Smearing bounds for a quantum plasma of two species

Point charges Z fill space on a rigid background of charge density −3/(4πr_s³), with Coulomb forces, in Hartree units. We bound the ground-state energy per particle, ε, at r_s = 0.2, 0.4, 8 and 30.

Species | Fixed share | Z | Mass | Statistics
A | 0.2 | 1 | 1 | Fermi, two flavours
B | 0.8 | 3 | 2 | Fermi, one flavour

Bounds are rounded outwards (lower ones down, upper ones up) unless marked ≈, and each species' trial energy is rounded up. Gaps come from the printed numbers.

Following Lieb and Narnhofer, smear each charge over a radius R, with a share Q(y) of it within yR. By Newton's theorem that lowers the repulsion, and with the self-energies Z²α/R added the electrostatic energy is positive. Here α = (1 + ∫₀¹Q²/y² dy)/2. The background costs ZβR²/(2r_s³) more, with β = ∫₀¹y² dQ. The best R = r_s∛(Zα/β) bounds the potential energy by −cZ^(5/3)/r_s, where c = (3/2)∛(α²β).

(a) The density ∝ y(1 + 2y)(1 − y⁵) has Q = (45/61)y⁴ + (72/61)y⁵ − (20/61)y⁹ − (36/61)y¹⁰, so Q²/y² = (2025/3721)y⁶ + (6480/3721)y⁷ + (5184/3721)y⁸ − (1800/3721)y¹¹ − (6120/3721)y¹² − (5184/3721)y¹³ + (400/3721)y¹⁶ + (1440/3721)y¹⁷ + (1296/3721)y¹⁸. Then 2α = 1 + 2025/26047 + 810/3721 + 576/3721 − 150/3721 − 6120/48373 − 2592/26047 + 400/63257 + 80/3721 + 1296/70699 = 19218700/15624479, and β = 30/61 + 360/427 − 180/671 − 30/61 = 2700/4697. So ∛(α/β) = 1.023 and c ≤ 0.9020.

(b) The density ∝ y³(1 + 2y) has Q = (7/19)y⁶ + (12/19)y⁷, so Q²/y² = (49/361)y¹⁰ + (168/361)y¹¹ + (144/361)y¹². Then 2α = 1 + 49/3971 + 14/361 + 144/4693 = 55846/51623, and β = 21/76 + 28/57 = 175/228. So ∛(α/β) = 0.8899 and c ≤ 0.9118.

(c) The density ∝ (1 − y⁶) has Q = (3/2)y³ − (1/2)y⁹, so Q²/y² = (9/4)y⁴ − (3/2)y¹⁰ + (1/4)y¹⁶. Then 2α = 1 + 9/20 − 3/22 + 1/68 = 1242/935, and β = 9/10 − 9/22 = 27/55. So ∛(α/β) = 1.106 and c ≤ 0.9008.

The uniform ball has α = β = 3/5 and c = 9/10, the best of these. Here ⟨Z^(5/3)⟩ = 0.2 + 0.8 × 6.2403 = 5.1922, which one radius for all would raise to ∛(⟨Z²⟩²⟨Z⟩) = ∛(7.4² × 2.6) = 5.2217. Ideal Fermi seas bound the kinetic energy by (0.2 × 0.19985 + 0.8 × 0.39971)/r_s² ≈ 0.35974/r_s². From above, fermions take the best of a Fermi sea, a polarized one and a polarized determinant of Gaussians on a bcc lattice. The species are either mixed but independent, or apart in neutral domains, and the table has each one's energy per particle.

r_s | 0.2 | 0.4 | 8 | 30
ε ≥, uniform balls of one radius | −14.51 | −9.51 | −0.5819 | −0.1563
ε ≥, (a) | −14.43 | −9.47 | −0.5798 | −0.1558
ε ≥, (b) | −14.68 | −9.59 | −0.5862 | −0.1575
ε ≥, (c) | −14.40 | −9.45 | −0.5791 | −0.1556
ε ≥, uniform balls with R ∝ ∛Z | −14.38 | −9.44 | −0.5786 | −0.1554
A mixed | 4.03 (sea) | 0.77 (sea) | −0.0292 (crystal) | −0.0101 (crystal)
B mixed | −7.54 (sea) | −6.69 (crystal) | −0.6023 (crystal) | −0.1707 (crystal)
ε ≤, mixed | −5.22 | −5.19 | −0.4876 | −0.1385
A apart | 25.34 (sea) | 5.77 (sea) | −0.0457 (crystal) | −0.0207 (crystal)
B apart | −7.47 (sea) | −6.77 (crystal) | −0.6175 (crystal) | −0.1751 (crystal)
ε ≤, apart | −0.90 | −4.26 | −0.5031 | −0.1442
best gap/(0.9⟨Z^(5/3)⟩/r_s) | 39% | 36% | 13% | 7.2%